Proving the ground-state spin of a dimer of face-sharing t₂g ions with seven electrons as Hund's coupling varies

The cluster has six orbitals and seven electrons, with model parameters in eV:
- ion A: orbitals a, e and e′ at ε = 0, with e and e′ raised by 0.5; U = 1.5, J = 0.3
- ion B: orbitals a, e and e′ at ε = −0.5, with e and e′ raised by 0.5; U = 1.5, J = 0.3
Each atom has Σ εᵢnᵢ + U Σ nᵢ↑nᵢ↓, plus Kanamori's (U − 5J/2)nᵢnⱼ − 2J Sᵢ·Sⱼ + J(c†ᵢ↑c†ᵢ↓cⱼ↓cⱼ↑ + h.c.) for each pair of its orbitals. The hopping −t Σσ (c†ᵢσ cⱼσ + h.c.) has t = 0.6 for A(a)–B(a); t = −0.15 for A(e)–B(e) and A(e′)–B(e′).

Let H(λ) be this Hamiltonian with J multiplied by λ. E(S) is the finite model's lowest energy with seven electrons and total spin S. Which spin is lowest at each point of 0.2 ≤ λ ≤ 1.2?

Lower bounds are rounded down (after a tiny safety margin that can shift even round values), intervals where the spin is proved are rounded inwards, and those that contain a crossing outwards. Percentages come from the printed intervals.

Values on a grid prove nothing in between, but each E is a minimum of functions linear in λ, and so is concave. It therefore lies above the chord through any two lower bounds, between their points, and below the straight line ⟨H(λ)⟩ of any one trial state, whose slope is that state's energy of the J terms per unit λ. The lower bounds below come from verified Cholesky factorizations (the numbers of multiplets are 210 for S = 1/2, 84 for S = 3/2 and six for S = 5/2; 0.2 s in all), and the lines from the lowest state at each point, rounded upwards.

λ | E(1/2) ≥ | line above E(1/2) | E(3/2) ≥ | line above E(3/2) | E(5/2) ≥ | line above E(5/2)
0.2 | 11.6621 | 12.8777 − 6.0774λ | 11.7161 | 12.9969 − 6.4036λ | 11.7799 | 13.1001 − 6.5999λ
0.46 | 10.0404 | 12.9575 − 6.3412λ | 10.0410 | 13.0188 − 6.4733λ | 10.0639 | 13.1001 − 6.5999λ
0.5 | 9.7864 | 12.9667 − 6.3604λ | 9.7819 | 13.0222 − 6.4804λ | 9.7999 | 13.1001 − 6.5999λ
0.7 | 8.5071 | 13.0053 − 6.4258λ | 8.4829 | 13.0385 − 6.5079λ | 8.4799 | 13.1001 − 6.5999λ
1.2 | 5.2722 | 13.0747 − 6.502λ | 5.2182 | 13.0732 − 6.5458λ | 5.1799 | 13.1001 − 6.5999λ

The lines above E(1/2) from λ = 0.2 and 0.46 meet at λ ≈ 0.3025, at a height of 11.0393. The nearest rival chord, under E(3/2), is at 11.0557 there and clears both ends too, so S = 1/2 on that whole interval. Between λ = 0.5 and 0.7, the chord under E(5/2) minus the line 13.0222 − 6.4804λ above E(3/2) goes from 0.0179 to −0.00602, which gives S = 3/2 from 0.5 up to 0.649. Between λ = 0.7 and 0.5, the chord under E(3/2) minus the line 13.1001 − 6.5999λ above E(5/2) goes from 0.00273 to −0.01825, which gives S = 5/2 from 0.7 down to 0.674. The points were chosen one at a time, each near the middle of a long stretch that was still open. Using every interval's chords and the lines from its two ends, they decide this much:

point added | proved | share of the range left open
0.2 and 1.2 | S = 1/2 on (0.2, 0.32); S = 5/2 on (0.83, 1.2) | 51%
0.5 | S = 1/2 on (0.2, 0.447); S = 3/2 on (0.481, 0.649); S = 5/2 on (0.728, 1.2) | 11%
0.7 | S = 1/2 on (0.2, 0.447); S = 3/2 on (0.481, 0.666); S = 5/2 on (0.674, 1.2) | 4.2%
0.46 | S = 1/2 on (0.2, 0.463); S = 3/2 on (0.466, 0.666); S = 5/2 on (0.674, 1.2) | 1.1%

The doublet and the quartet cross somewhere in 0.463 ≤ λ ≤ 0.466. At λ = 0.46 their lines' slopes are −6.3412 and −6.4733, so raising λ favours the quartet. The quartet and the sextet cross somewhere in 0.666 ≤ λ ≤ 0.674. At λ = 0.7 their lines' slopes are −6.5079 and −6.5999, so raising λ favours the sextet.